Binary alloy on the bcc lattice, with V₁, V₂ and V₃

The infinite bcc lattice consists of the integer points (x, y, z) with all three coordinates even or all odd, with metric R² = x² + y² + z². Each site has an occupation n = 0 or 1, and H = Σ V nᵢnⱼ, counting each pair once, with couplings labelled by symmetry class. A solute atom has n = 1, and a host atom n = 0.

class | R² | example | pairs per site
1 | 3 | (0,0,0) to (1,1,1) | 4
2 | 4 | (0,0,0) to (2,0,0) | 3
3 | 8 | (0,0,0) to (2,2,0) | 6

Bound the least energy per site E₀ at each concentration θ from 0 to 1/2, for (V₁, V₂, V₃) = (6, −3, 1), (6, 2, 1), (2, 2, 1) and (8, 6, 1).

With spatial averages θ = ⟨n⟩ and P = ⟨nᵢnⱼ⟩, the energy per site is E = 4V₁P₁ + 3V₂P₂ + 6V₃P₃. An inequality that holds in every state of a small cluster can be averaged over all the cluster's symmetry images. That makes it a linear constraint on these moments in any configuration, periodic or not. Below, a, b, c, … are the values on a cluster's sites, in order, and brackets give the classes of their pairs. Coexisting domains of two structures attain the chord between their points (θ, E). Kanamori's method proves a chord to be E₀ by writing E minus the chord as a sum of nonnegative terms.

For (6, −3, 1), E = 24P₁ − 9P₂ + 6P₃. A search of periodic cells suggests these structures, with moments (θ, P₁, P₂, P₃):
I: the pure host; (0, 0, 0, 0); E = 0
II: solute atoms only where z ≡ 0 mod 3 (3-site cell, C11b order); (1/3, 0, 2/9, 1/9); E = −4/3
III: solute atoms only where x ≡ 0 mod 2 (2-site cell, B2 order); (1/2, 0, 1/2, 1/2); E = −3/2

On the right triangle a (0,0,0), b (2,0,0), c (0,2,0) [ab, ac in class 2; bc in 3], the integer N = b+c−a has ⟨N⟩ = θ and ⟨N²⟩ = 3θ − 4P₂ + 2P₃, so N(N−1) ≥ 0 gives L₁ = θ − 2P₂ + P₃ ≥ 0.
On the tetrahedron a (0,0,0), b (2,0,0), c (0,2,0), d (0,0,2) [ab, ac, ad in 2; bc, bd, cd in 3], N = b+c+d−a has ⟨N⟩ = 2θ and ⟨N²⟩ = 4θ − 6P₂ + 6P₃, so N(N−1) ≥ 0 gives L₂ = θ − 3P₂ + 3P₃ ≥ 0.
Chord I–II is exact, as E + 4θ = 3L₁ + L₂ + 24P₁ ≥ 0.
On the rhombus a (1,−1,−1), b (0,0,0), c (2,0,0), d (1,1,1) [ab, ac, bd, cd in 1; bc in 2; ad in 3], N = a+b+c+d has ⟨N⟩ = 4θ and ⟨N²⟩ = 4θ + 8P₁ + 2P₂ + 2P₃, so (N−1)(N−2) ≥ 0 gives L₃ = 1 − 4θ + 4P₁ + P₂ + P₃ ≥ 0.
Chord II–III is exact, as E − (−θ − 1) = 5L₁ + L₃ + 20P₁ ≥ 0.

The formation energies E − 21θ are −25/3 (II) and −12 (III). A linear program at fixed θ also bounds E₀, starting from the range that the one-site moment leaves each term alone (Fréchet's inequalities). The table gives its bound at the θ of II and III as larger clusters are admitted, and the worst gap there, relative to the 27/4 by which III beats a random arrangement with the same θ, which has E = 21/4.

θ | 1/3 | 1/2 | gap
each term alone (Fréchet) | −3 | −9/2 | 44%
plus L on ≤ 3 sites | −3/2 | −9/4 | 11%
plus L on ≤ 4 sites | −4/3 | −3/2 | 0

For (6, 2, 1), E = 24P₁ + 6P₂ + 6P₃. The candidates are:
I: θ = 0, E = 0
IV: solute atoms only at (0,0,0), with periods (2,2,2), (2,−2,2), (−2,2,2) (8-site cell, space group Im-3m); (1/8, 0, 0, 0); E = 0
V: solute atoms only where x − 4y + z ≡ 0 mod 12 (6-site cell, space group C2/m); (1/6, 0, 0, 1/36); E = 1/6
VI: solute atoms only where 3x − z ≡ 0 mod 8 (4-site cell, space group Immm); (1/4, 0, 1/12, 1/24); E = 3/4
II: θ = 1/3, E = 2
III: θ = 1/2, E = 6

Chord I–IV is exact, as E = 24P₁ + 6P₂ + 6P₃ ≥ 0.
On a (1,1,−1), b (0,0,0), c (2,0,0), d (0,2,0), e (2,2,0), f (1,−1,1), g (−1,1,1), k (1,1,1), l (3,1,1), m (1,3,1), o (0,0,2), p (2,0,2), r (0,2,2), s (2,2,2), t (1,1,3), add these lines, whose means follow the arrows:
  −(a + b + c + d + e + f + g + l + m + o + p + r + s + t) − 2k → −16θ
  ab + ac + ad + ae + bf + bg + bk + cf + ck + cl + dg + dk + dm + ek + el + em + fo + fp + go + gr + ko + kp + kr + ks + lp + ls + mr + ms + ot + pt + rt + st → 32P₁
  ak + bc + bd + bo + ce + cp + de + dr + es + fk + gk + kl + km + kt + op + or + ps + rs → 18P₂
  af + ag + al + am + be + bp + br + cd + co + cs + do + ds + ep + er + fg + fl + ft + gm + gt + lm + lt + mt + os + pr → 24P₃
Over 2¹⁵ states the least sum is −2, so L₄ = 1 − 8θ + 16P₁ + 9P₂ + 12P₃ ≥ 0.
Chord IV–V is exact, as E − (4θ − 1/2) = (1/2)L₄ + 16P₁ + (3/2)P₂ ≥ 0.
On the octahedron a (1,1,−1), b (0,0,0), c (2,0,0), d (0,2,0), e (2,2,0), f (1,1,1) [ab, ac, ad, ae, bf, cf, df, ef in 1; af, bc, bd, ce, de in 2; be, cd in 3], N = a+b+c+d+e+f has ⟨N⟩ = 6θ and ⟨N²⟩ = 6θ + 16P₁ + 10P₂ + 4P₃, so (N−1)(N−2) ≥ 0 gives L₅ = 1 − 6θ + 8P₁ + 5P₂ + 2P₃ ≥ 0.
On a (1,1,−1), b (0,0,0), c (2,0,0), d (0,2,0), e (2,2,0), f (1,−1,1), g (−1,1,1), k (1,1,1), l (3,1,1), m (0,0,2), o (2,0,2), p (0,2,2), add:
  2l − 3(d + g + m + p) − 4(a + c + e + f + o) − 7(b + k) → −44θ
  7bk + 6(dk + km + kp) + 4(ab + ac + ae + bf + cf + ck + cl + ek + el + fo + ko + lo) + 3(bg + dg + gm + gp) → 85P₁
  4(ak + bc + ce + co + fk) + 3(bd + bm + dp + gk + mp) − 2kl → 33P₂
  4(af + al + be + bo + eo + fl) + 3(bp + dm) → 30P₃
  4(ao + ef) + bl − 3(dl + lm + lp) → 0, in a further class 4, with R² = 11
Over 2¹² states the least sum is −7, so L₆ = 7 − 44θ + 85P₁ + 33P₂ + 30P₃ ≥ 0.
Chord V–VI is not proved: E − (7θ − 37/35) = (8/35)L₄ + (9/70)L₅ + (1/10)L₆ + (757/70)P₁ ≥ 0 falls 2/35 short, at moments (1/5, 0, 1/35, 1/35) for which no structure was found.
On a (1,1,−1), b (0,0,0), c (2,0,0), d (0,2,0), e (2,2,0), f (1,−1,1), g (−1,1,1), k (1,1,1), l (3,1,1), m (0,0,2), o (2,0,2), p (0,2,2), r (2,2,2), add:
  −(g + l + p + r) − 2(a + d + e + f + m + o) − 4(b + c) − 6k → −30θ
  4(bk + ck) + 2(ab + ac + ad + ae + bf + cf + dk + ek + fm + fo + km + ko) + bg + cl + dg + el + gm + gp + kp + kr + lo + lr → 42P₁
  2(ak + bc + fk) + bd + bm + ce + co + gk + kl → 12P₂
  be + bo + bp + cd + cm + cr + dm + dr + eo + ep + mr + op → 12P₃
Over 2¹³ states the least sum is −6, so L₇ = 1 − 5θ + 7P₁ + 2P₂ + 2P₃ ≥ 0.
Chord VI–II is exact, as E − (15θ − 3) = 3L₇ + 3P₁ ≥ 0.
Chord II–III is exact, as E − (24θ − 6) = 6L₃ ≥ 0.
The formation energies E − 36θ are −9/2 (IV), −35/6 (V), −33/4 (VI), −10 (II) and −12 (III). At θ = 1/2 the linear program's bound, with Fréchet's inequalities always kept, drops from 6 to 9/2 without L₃. No other single L matters there.

For (2, 2, 1), E = 8P₁ + 6P₂ + 6P₃. The candidates are:
I: θ = 0, E = 0
IV: θ = 1/8, E = 0
VII: solute atoms only at (0,0,0), with periods (1,1,1), (−1,3,−1), (−1,−1,3) (4-site cell, space group R-3m); (1/4, 1/16, 0, 0); E = 1/2
VIII: solute atoms only at (0,0,0), (1,1,1), (3,1,1), with periods (2,2,2), (2,−2,2), (−2,2,2) (8-site cell, space group Fmmm); (3/8, 1/8, 1/12, 1/12); E = 2
IX: solute atoms only where x − z ≡ 0 mod 4 (2-site cell, space group Cmmm); (1/2, 1/4, 1/6, 1/6); E = 4

Chord I–IV is exact, as E = 8P₁ + 6P₂ + 6P₃ ≥ 0.
Chord IV–VII is exact, as E − (4θ − 1/2) = (1/2)L₄ + (3/2)P₂ ≥ 0.
On the sites of L₄, add:
  −3(a + b + c + d + e + f + g + l + m + o + p + r + s + t) − 6k → −48θ
  ab + ac + ad + ae + bf + bg + bk + cf + ck + cl + dg + dk + dm + ek + el + em + fo + fp + go + gr + ko + kp + kr + ks + lp + ls + mr + ms + ot + pt + rt + st → 32P₁
  2(ak + fk + gk + kl + km + kt) + bc + bd + bo + ce + cp + de + dr + es + op + or + ps + rs → 24P₂
  af + ag + al + am + be + bp + br + cd + co + cs + do + ds + ep + er + fg + fl + ft + gm + gt + lm + lt + mt + os + pr → 24P₃
Over 2¹⁵ states the least sum is −10, so L₈ = 5 − 24θ + 16P₁ + 12P₂ + 12P₃ ≥ 0.
Chord VII–VIII is exact, as E − (12θ − 5/2) = (1/2)L₈ ≥ 0.
On the sites of L₄, add:
  −4(a + b + c + d + e + f + g + l + m + o + p + r + s + t) − 8k → −64θ
  ab + ac + ad + ae + bf + bg + bk + cf + ck + cl + dg + dk + dm + ek + el + em + fo + fp + go + gr + ko + kp + kr + ks + lp + ls + mr + ms + ot + pt + rt + st → 32P₁
  2(ak + fk + gk + kl + km + kt) + bc + bd + bo + ce + cp + de + dr + es + op + or + ps + rs → 24P₂
  af + ag + al + am + be + bp + br + cd + co + cs + do + ds + ep + er + fg + fl + ft + gm + gt + lm + lt + mt + os + pr → 24P₃
Over 2¹⁵ states the least sum is −16, so L₉ = 2 − 8θ + 4P₁ + 3P₂ + 3P₃ ≥ 0.
Chord VIII–IX is exact, as E − (16θ − 4) = 2L₉ ≥ 0.
The formation energies E − 20θ are −5/2 (IV), −9/2 (VII), −11/2 (VIII) and −6 (IX). At θ = 1/2 the linear program's bound drops from 4 to 7/2 without L₉. No other single L matters there.

For (8, 6, 1), E = 32P₁ + 18P₂ + 6P₃. The candidates are:
I: θ = 0, E = 0
IV: θ = 1/8, E = 0
V: θ = 1/6, E = 1/6
X: solute atoms only at (0,0,0), (2,2,0), (−1,3,1), (0,−2,2), (−2,0,2), (1,1,3), with periods (4,4,0), (4,0,4), (0,4,4) (32-site cell, space group Fd-3m); (3/16, 0, 0, 1/16); E = 3/8
XI: solute atoms only where x + y + z ≡ 0 mod 4 (4-site cell, D0₃ order); (1/4, 0, 0, 1/4); E = 3/2
XII: solute atoms only where x + y + z ≡ 0 mod 3 (3-site cell, space group P-3m1); (1/3, 1/12, 0, 1/6); E = 11/3
XIII: solute atoms only where x + y + z ≡ 0, 2 mod 5 (5-site cell, space group R-3m); (2/5, 1/20, 1/5, 1/5); E = 32/5
XIV: solute atoms only where x + y + z ≡ 0, 1 mod 4 (4-site cell, B32 order); (1/2, 1/4, 0, 1/2); E = 11

Chord I–IV is exact, as E = 32P₁ + 18P₂ + 6P₃ ≥ 0.
Chord IV–V is exact, as E − (4θ − 1/2) = (1/2)L₄ + 24P₁ + (27/2)P₂ ≥ 0.
On a (1,−1,−1), b (1,1,−1), c (0,0,0), d (2,0,0), e (0,2,0), f (2,2,0), g (1,−1,1), k (−1,1,1), l (1,1,1), m (3,1,1), o (0,0,2), p (2,0,2), r (0,2,2), s (2,2,2), add:
  2(r + s) − (e + f + o + p) − 2(k + m) − 3(b + g) − 4(a + c + d + l) → −26θ
  4(ac + ad + bc + bd + cg + ck + cl + dg + dl + dm) + 2(be + bf + ek + fm + go + gp + ko + mp) + el + fl + lo + lp → 60P₁
  4cd + 3(ab + ag + bl + gl) + 2(ce + co + df + dp + kl + lm) + ef + er + fs + op + or + ps + rs → 35P₂
  4al + 2(bg + bk + bm + gk + gm) + cf + cp + de + do − (es + fr + os + pr) → 14P₃
  2(cm + dk) + ae + af + ao + ap − (br + bs + gr + gs) − 2(ks + mr) → 0, in class 4
  2(ak + am) − 2(cs + dr) → 0, in a further class 5, with R² = 12
Over 2¹⁴ states the least sum is −4, so L₁₀ = 4 − 26θ + 60P₁ + 35P₂ + 14P₃ ≥ 0.
On a cluster of 18 sites, optimized weights (not listed), checked on all 2¹⁸ states, give L₁₁ = 7 − 47θ + 106P₁ + 62P₂ + 31P₃ ≥ 0.
Chord V–X is not proved: E − (10θ − 56/37) = (7/37)L₁₀ + (4/37)L₁₁ + (340/37)P₁ + (173/37)P₂ ≥ 0 falls 1/74 short, at moments (13/74, 0, 0, 3/74) for which no structure was found.
Chord X–XI is exact, as E − (18θ − 3) = 3L₅ + 8P₁ + 3P₂ ≥ 0.
On a (1,1,−1), b (0,0,0), c (2,0,0), d (0,2,0), e (1,1,1) [ab, ac, ad, be, ce, de in 1; ae, bc, bd in 2; cd in 3], N = a+b+c+d+e has ⟨N⟩ = 5θ and ⟨N²⟩ = 5θ + 12P₁ + 6P₂ + 2P₃, so (N−1)(N−2) ≥ 0 gives L₁₂ = 1 − 5θ + 6P₁ + 3P₂ + P₃ ≥ 0.
Chord XI–XII is exact, as E − (26θ − 5) = L₅ + 4L₁₂ + P₂ ≥ 0.
On the tetrahedron a (0,0,0), b (2,0,0), c (1,−1,1), d (1,1,1) [ac, ad, bc, bd in 1; ab, cd in 2], N = a+b+c+d has ⟨N⟩ = 4θ and ⟨N²⟩ = 4θ + 8P₁ + 4P₂, so (N−1)(N−2) ≥ 0 gives L₁₃ = 1 − 4θ + 4P₁ + 2P₂ ≥ 0.
On the sites of L₅, N = a+b+c+d+e+2f has ⟨N⟩ = 7θ and ⟨N²⟩ = 9θ + 24P₁ + 12P₂ + 4P₃, so (N−2)(N−3) ≥ 0 gives L₁₄ = 3 − 13θ + 12P₁ + 6P₂ + 2P₃ ≥ 0.
On the sites of L₅, N = a+b+c+d+e+f has ⟨N⟩ = 6θ and ⟨N²⟩ = 6θ + 16P₁ + 10P₂ + 4P₃, so (N−2)(N−3) ≥ 0 gives L₁₅ = 3 − 12θ + 8P₁ + 5P₂ + 2P₃ ≥ 0.
Chord XII–XIII is exact, as E − (41θ − 10) = L₁₃ + L₁₄ + 2L₁₅ ≥ 0.
On the sites of L₅, N = 2a+b+c+d+e+2f has ⟨N⟩ = 8θ and ⟨N²⟩ = 12θ + 32P₁ + 16P₂ + 4P₃, so (N−3)(N−4) ≥ 0 gives L₁₆ = 3 − 11θ + 8P₁ + 4P₂ + P₃ ≥ 0.
Chord XIII–XIV is exact, as E − (46θ − 12) = 2L₁₅ + 2L₁₆ ≥ 0.
The formation energies E − 56θ are −7 (IV), −55/6 (V), −81/8 (X), −25/2 (XI), −15 (XII), −16 (XIII) and −17 (XIV). At θ = 1/2 the linear program's bound drops from 11 to 53/5 without L₁₅ and 32/3 without L₁₆. No other single L matters there.

The searches whose results were kept took 3 s.